Energy bounds for the spin-½ XX chain with bonds from the substitution A → AB, B → AAA

An infinite chain has spins Sₙ of length ½ (ħ = 1). A bond of type A adds SˣₙSˣₙ₊₁ + SʸₙSʸₙ₊₁ to H, and one of type B adds 0.75 (SˣₙSˣₙ₊₁ + SʸₙSʸₙ₊₁). The letters are those of the infinite word that A → AB, B → AAA generates. Bound the ground-state energy per site, e.

Bounds are rounded outwards (lower ones down, upper ones up). Gaps come from the printed bounds.

The word begins ABAAAABABABABAAAABAAAABA. The letter counts transform by [[1, 3], [1, 0]], with leading eigenvalue (1 + √13)/2, so A and B have frequencies (5 − √13)/2 and (−3 + √13)/2. Counting longer words in the substituted ones gives theirs likewise. Share each term equally among the windows of three spins that hold it. H is the sum of the windows' operators, so e is at least the mean of their lowest levels.

bonds | frequency | operator | lowest level
AA | 4 − √13 | 0.5 (Sˣ₁Sˣ₂ + Sʸ₁Sʸ₂) + 0.5 (Sˣ₂Sˣ₃ + Sʸ₂Sʸ₃) | −√2/4 ≈ −0.35355
AB | (−3 + √13)/2 | 0.5 (Sˣ₁Sˣ₂ + Sʸ₁Sʸ₂) + 0.375 (Sˣ₂Sˣ₃ + Sʸ₂Sʸ₃) | −0.3125
BA | (−3 + √13)/2 | 0.375 (Sˣ₁Sˣ₂ + Sʸ₁Sʸ₂) + 0.5 (Sˣ₂Sˣ₃ + Sʸ₂Sʸ₃) | −0.3125

So e ≥ −0.3287.

On five spins equal shares give −0.3178. Shares may depend on the word, if they still add up along the chain. These optimized and rounded ones do better:

bonds | frequency | operator | lowest level
AAAA | (4 − √13)/3 | 0.15 (Sˣ₁Sˣ₂ + Sʸ₁Sʸ₂) + 0.35 (Sˣ₂Sˣ₃ + Sʸ₂Sʸ₃) + 0.35 (Sˣ₃Sˣ₄ + Sʸ₃Sʸ₄) + 0.15 (Sˣ₄Sˣ₅ + Sʸ₄Sʸ₅) | −(3 + √107)/40 ≈ −0.3336
AAAB | (4 − √13)/3 | 0.15 (Sˣ₁Sˣ₂ + Sʸ₁Sʸ₂) + 0.35 (Sˣ₂Sˣ₃ + Sʸ₂Sʸ₃) + 0.45 (Sˣ₃Sˣ₄ + Sʸ₃Sʸ₄) + 0.15 (Sˣ₄Sˣ₅ + Sʸ₄Sʸ₅) | −(3 + √139)/40 ≈ −0.3697
AABA | (4 − √13)/3 | 0.15 (Sˣ₁Sˣ₂ + Sʸ₁Sʸ₂) + 0.25 (Sˣ₂Sˣ₃ + Sʸ₂Sʸ₃) + 0.25 (Sˣ₃Sˣ₄ + Sʸ₃Sʸ₄) + 0.15 (Sˣ₄Sˣ₅ + Sʸ₄Sʸ₅) | −(3 + √59)/40 ≈ −0.2670
ABAA | (4 − √13)/3 | 0.15 (Sˣ₁Sˣ₂ + Sʸ₁Sʸ₂) + 0.2 (Sˣ₂Sˣ₃ + Sʸ₂Sʸ₃) + 0.25 (Sˣ₃Sˣ₄ + Sʸ₃Sʸ₄) + 0.15 (Sˣ₄Sˣ₅ + Sʸ₄Sʸ₅) | −(3 + 5√2)/40 ≈ −0.2518
ABAB | (−17 + 5√13)/6 | 0.15 (Sˣ₁Sˣ₂ + Sʸ₁Sʸ₂) + 0.2 (Sˣ₂Sˣ₃ + Sʸ₂Sʸ₃) + 0.35 (Sˣ₃Sˣ₄ + Sʸ₃Sʸ₄) + 0.15 (Sˣ₄Sˣ₅ + Sʸ₄Sʸ₅) | −(3 + √74)/40 ≈ −0.2901
BAAA | (4 − √13)/3 | 0.15 (Sˣ₁Sˣ₂ + Sʸ₁Sʸ₂) + 0.45 (Sˣ₂Sˣ₃ + Sʸ₂Sʸ₃) + 0.35 (Sˣ₃Sˣ₄ + Sʸ₃Sʸ₄) + 0.15 (Sˣ₄Sˣ₅ + Sʸ₄Sʸ₅) | −(3 + √139)/40 ≈ −0.3697
BABA | (−17 + 5√13)/6 | 0.15 (Sˣ₁Sˣ₂ + Sʸ₁Sʸ₂) + 0.35 (Sˣ₂Sˣ₃ + Sʸ₂Sʸ₃) + 0.25 (Sˣ₃Sˣ₄ + Sʸ₃Sʸ₄) + 0.15 (Sˣ₄Sˣ₅ + Sʸ₄Sʸ₅) | −(3 + √83)/40 ≈ −0.3028

So e ≥ −0.3109.

From above, cut the chain into blocks in symmetrized ground states, so that cut bonds average to zero. For example, open blocks have ground energies −0.500 for A, −0.375 for B, −1.118 for AAA, −1.008 for AAB, −1.068 for ABA and −0.901 for BAB. Optimized cuts give e ≤ −0.235 for blocks of up to 2 spins, −0.263 for 4, −0.274 for 6, −0.279 for 8, −0.285 for 10, −0.286 for 12 and −0.288 for 14. With up to six, the main blocks are ABABA (24% of the spins), AAAA (16%) and AAABA (12%). After 8 substitutions A and B become blocks of 725 and 942 spins that tile the chain with the frequencies of A and B. On them, matrix-product states of bond dimension 16 have energies of at most −215.09 and −279.01, so the mean energy over the mean length gives e ≤ −0.2965.

In the optimized lower bounds below, each window may pass to the next any operator on their common spins, which can beat the shares printed above. A gap is the distance to −0.2965, as a fraction of |e| ≈ 0.2965.

spins | words | equal shares | gap | optimized | gap | time
3 | 3 | −0.3287 | 11% | −0.3287 | 11% | 0.1 s
4 | 5 | −0.346 | 17% | −0.3284 | 11% | 0.3 s
5 | 7 | −0.3178 | 7.2% | −0.3103 | 4.7% | 0.6 s
6 | 9 | −0.325 | 9.6% | −0.310 | 4.6% | 2 s
7 | 11 | −0.313 | 5.6% | −0.3035 | 2.4% | 21 s

Hence −0.3035 ≤ e ≤ −0.2965. The lower bound comes from the optimized windows of seven spins in this table, by a separate certificate that is not printed.